Certifying the spin gap of the cation of borepin in the Hubbard model

The neutral parent is C₆H₇B, with the SMILES B1C=CC=CC=C1. Its seven heavy atoms, numbered in that order, have one π orbital each, and the seven bonds are 1–2–…–7 and 1–7. The Hamiltonian is H = −t Σ hᵢⱼ + Σ εᵢnᵢ + U Σ nᵢ↑nᵢ↓, where hᵢⱼ = Σσ (c†ᵢσ cⱼσ + h.c.) hops along a bond. Here t = 1 and U = 1.5, so energies are in units of t. The site energy εᵢ is 1.75 on boron 1, and 0 elsewhere.

For five π electrons in this finite lattice model, E(S) is the lowest energy with total spin S. Which spin lies lowest, and by how much?

Bounds are rounded outwards (lower ones down, upper ones up). Gaps and percentages come from the rounded numbers.

The Hückel levels are −1.8830, −1.2470, −0.8748, 0.4450, 0.8597, 1.8019 and 2.6481, so five free electrons leave an open shell, with one in the orbital at −0.8748. Atom by atom, the frontier orbital is (0.37, 0.49, 0.05, −0.44, −0.44, 0.05, 0.49) at −0.8748.

S | multiplets | free electrons | E(S) ≤ (numerical eigenvector)
1/2 | 490 | −7.13 | −5.959
3/2 | 224 | −5.44 | −4.663
5/2 | 21 | −2.70 | −2.700

The trial states suggest Δ = E(3/2) − E(1/2) ≈ 1.296, but a positive lower bound on Δ needs a lower bound on E(3/2) above −5.959. We minimize ⟨H⟩ over moments for which ⟨A†B⟩ is a positive semidefinite matrix, and verify the dual solution in interval arithmetic. The sector enters as ⟨A†Z⟩ = 0 for Z = Σnᵢ − 5 and the total Sᶻ − S and S⁺, which annihilate a multiplet's top state. Operators that lead to an impossible sector are set to annihilate the state. Moments are averaged over the symmetry (2↔7, 3↔6, 4↔5). Rung 0 draws A and B from 1, cᵢσ, nᵢ, nᵢ↑nᵢ↓, cᵢ↑cᵢ↓ and the spins Sᵢ, and each later rung adds a family, all together with adjoints, spin-rotated images and i ↔ j.

rung | added | moments | seconds | E(1/2) ≥ | E(3/2) ≥ | Δ ≥ | Δ ≤
0 | – | 159 and 159 | 0.2 | −7.135 | −5.443 | 0.516 | 2.472
1 | nᵢ↓cᵢ↑ on the 7 atoms | 225 and 225 | 0.2 | −6.171 | −4.874 | 1.085 | 1.508
2 | Sᶻᵢcⱼ↑ + S⁻ᵢcⱼ↓ on the 7 bonds | 459 and 459 | 1 | −6.040 | −4.741 | 1.218 | 1.377
3 | Sᶻᵢcₖ↑ + S⁻ᵢcₖ↓ on the 7 pairs i, k two bonds apart | 861 and 861 | 4.2 | −6.014 | −4.722 | 1.237 | 1.351
4 | c†c and cc on all 21 pairs (the D, Q and G conditions) | 1540 and 1540 | 25 | −5.972 | −4.664 | 1.295 | 1.309

Rung 0 is the first to prove Δ > 0, and the last bracket is 1.1% as wide as the expected gap. For the other spins, a certified diagonalization gives E(5/2) ≥ −2.701. So the ground state is a doublet, and these bounds put every other spin at least 1.295 higher. Here the sectors are small enough for verified Cholesky factorizations of H − E. With the numerical eigenvectors they give −5.9598 ≤ E(1/2) ≤ −5.9597 and −4.6637 ≤ E(3/2) ≤ −4.6636, so 1.2960 ≤ Δ ≤ 1.2962. The differences of each rung's two lower bounds, 1.297, 1.299, 1.292 and 1.308 from rung 1 on, are only estimates. At rung 4, a rotation-invariant mixture with only ⟨S²⟩ ≥ 15/4 has 667 moments and gives E(3/2) ≥ −4.818, a loss of 0.154. Keeping Sᶻ = 3/2 but dropping the condition on S⁺ gives −4.664, with no loss at these digits.

Some uncertified moments at rung 4, beside the symmetry-averaged trial states', are:

moment | S = 1/2, optimum | S = 1/2, trial | S = 3/2, optimum | S = 3/2, trial
⟨Sᶻ₁⟩ | 0.082 | 0.082 | 0.075 | 0.075
⟨Sᶻ₂⟩ | 0.135 | 0.134 | 0.355 | 0.355
⟨Sᶻ₃⟩ | −0.027 | −0.028 | 0.161 | 0.161
⟨Sᶻ₄⟩ | 0.101 | 0.102 | 0.197 | 0.197
⟨h₁₂⟩ | 0.626 | 0.623 | 0.591 | 0.591
⟨h₂₃⟩ | 1.354 | 1.365 | 0.694 | 0.694
⟨h₃₄⟩ | 1.174 | 1.176 | 1.156 | 1.156
⟨h₄₅⟩ | 1.023 | 1.019 | 0.811 | 0.811
electrons per orbital at −1.8830 | 1.965 | 1.968 | 1.962 | 1.962
electrons per orbital at −1.2470 | 1.945 | 1.955 | 1.002 | 1.002
electrons per orbital at −0.8748 | 1.005 | 0.998 | 1.003 | 1.003
electrons per orbital at 0.4450 | 0.032 | 0.029 | 0.986 | 0.986
electrons per orbital at 0.8597 | 0.028 | 0.025 | 0.023 | 0.023